Hydrogen in a hard sphere with a trigonal field and a magnetic field

In atomic units and without spin, H = ½(p + A)² − 1/r + 30(x³ − 3xy²), with A = 4(−y, x, 0), in the continuum ball r < 1, with ψ = 0 at its wall. Enclose E, the lowest level with L_z ≡ 0 mod 3 and even parity in z. Levels are counted within that sector.

Bounds are rounded outwards (lower ones and floors down, upper ones up). Gaps come from the printed numbers.

Split off U = 30(x³ − 3xy²) + 8(x² + y²), which is at least −30 in the ball. The rest, including 4L_z, separates, and local energies bound its first levels:
level | orbital (m) | at least | with U = −30
1 | 1s | 2.37 | −27.63
2 | 4f (−3) | 10.89 | −19.11
3 | 3d (0) | 14.96 | −15.04
4 | 2s | 16.57 | −13.43
5 | 7i (−6) | 29.91 | −0.09
6 | 6h (−3) | 30.37 | 0.37
7 | 5g (0) | 32.03 | 2.03
8 | 4f (3) | 34.89 | 4.89
9 | 4d (0) | 39.31 | 9.31
10 | 5f (−3) | 40.39 | 10.39
11 | 3s | 40.86 | 10.86
12 | 7i (0) | 53.91 | 23.91

Try f = (1 − r)Y(0, 0), where Y(ℓ, m) are normalized spherical harmonics with Condon–Shortley signs.
  (x³ − 3xy²)Y(0, 0) = r³[−(2√35/35)Y(3, 3) + (2√35/35)Y(3, −3)], and ⟨r³⟩ = 5/28.
  (x² + y²)Y(0, 0) = r²[(2/3)Y(0, 0) − (2√5/15)Y(2, 0)], and ⟨r²⟩ = 2/7.
With ⟨½p²⟩ = 5 and ⟨1/r⟩ = 5/2, E ≤ 5 − 2.5 + 32/21 ≤ 4.03, and the variance is 21.01. Temple's bound E ≥ ⟨H⟩ − variance/(ρ − ⟨H⟩) needs a floor ρ under level 2 but above ⟨H⟩, and −19.11 is too low.

To raise it, replace U by sU − 30(1 − s), so that every level rises with s. A floor ρ for one level then stays valid at larger s. There, each negative root of (H − ρ)v = μ(H − ρ)²v in a basis gives a floor ρ + 1/μ for one of the levels below (Lehmann). With 190 polynomials, and each s chosen beforehand from their Ritz values:
s | floor used | new floors, from level 1 | seconds, given the matrices
0.35 | 23.91 for level 12 | −16.74, −7.88, −3.94, −2.15, 10.88, 12.10, 13.70, 16.51, 20.10, 21.14, 23.12 | 0.01
0.4 | 23.12 for level 11 | −15.20, −6.35, −2.36, −0.51, 12.36, 13.75, 15.42, 18.15, 21.63, 22.66 | 0.01
0.45 | 21.63 for level 9 | −13.66, −4.83, −0.79, 1.14, 13.83, 15.39, 17.14, 19.78 | 0.01
0.5 | 19.78 for level 8 | −12.12, −3.33, 0.78, 2.79, 15.28, 17.02, 18.86 | 0.01
0.55 | 17.02 for level 6 | −10.58, −1.84, 2.35, 4.46, 16.70 | 0.009
0.9 | 16.70 for level 5 | 0.10, 8.34, 13.23, 16.14 | 0.009
0.95 | 16.14 for level 4 | 1.62, 9.76, 14.77 | 0.009
1 | 14.77 for level 3 | 3.13, 11.18 | 0.008
With ρ = 11.18 as the floor for level 2, the single function f gives E ≥ 4.024 − 21.01/7.156 ≥ 1.0. Four orthogonal functions, each normalized, do better:
function | row of H | row of H² | coefficient
(1 − r)Y(0, 0) | 4.024, 2.331, −2.497, 2.497 | 37.198, 86.685, −129.407, 69.485 | 30
(1 − r)(r − 1/2)Y(0, 0) | 2.331, 19.278, −3.303, 3.303 | 86.685, 556.243, −253.092, 173.822 | −4
r³(1 − r)Y(3, 3) | −2.497, −3.303, 42.228, 0 | −129.407, −253.092, 2277.676, −40.724 | 1
r³(1 − r)Y(3, −3) | 2.497, 3.303, 0, 18.228 | 69.485, 173.822, −40.724, 826.753 | −1
That mixture has ⟨H⟩ ≈ 3184.272/918 ≈ 3.469, ⟨H²⟩ ≈ 16241.357/918 ≈ 17.692 and variance 5.66, so 2.73 ≤ E ≤ 3.47.

Lehmann's lower bound is Temple's for the best mixture. Here it and Ritz's upper bound use polynomials in r, x, y and z that vanish at the wall, and Δ ≈ 8.05 is the distance to level 2.
degree | functions | Lehmann from 11.18 | Ritz | gap/Δ | seconds, given the matrices
1 | 1 | 1.0 | 4.1 | 0.39 | 0.002
2 | 2 | 2.4 | 3.7 | 0.16 | 0.002
3 | 4 | 2.5 | 3.7 | 0.15 | 0.003
4 | 8 | 3.02 | 3.28 | 0.032 | 0.003
5 | 13 | 3.119 | 3.172 | 0.0066 | 0.003
7 | 30 | 3.132 | 3.148 | 0.0020 | 0.003
9 | 57 | 3.1358 | 3.1371 | 1.6e-4 | 0.004
11 | 98 | 3.13605 | 3.13623 | 2.2e-5 | 0.007
14 | 190 | 3.136185 | 3.136199 | 1.7e-6 | 0.02
The first floor, −19.11, is below E itself.

The best function has ⟨x³ − 3xy²⟩ ≈ −0.0390 (f has 0) and ⟨x² + y²⟩ ≈ 0.178 (f has 0.190), and its largest weights are 0.9547 on Y(0, 0), 0.0403 on Y(3, −3), 0.0036 on Y(3, 3), 0.0012 on Y(6, −6) and 1.2e-4 on Y(2, 0) (uncertified).

Scaling the applied fields:
factor | steps in s | level 2's floor before | after | lower | upper
0.1 | 1 | 11.96 | 14.96 | 2.3829 | 2.3830
0.3 | 2 | 5.96 | 14.92 | 2.4538 | 2.4539
0.7 | 6 | −6.51 | 12.47 | 2.7837 | 2.7838
1 | 8 | −19.11 | 11.18 | 3.1361 | 3.1362
At factor 1.3 no bound was found.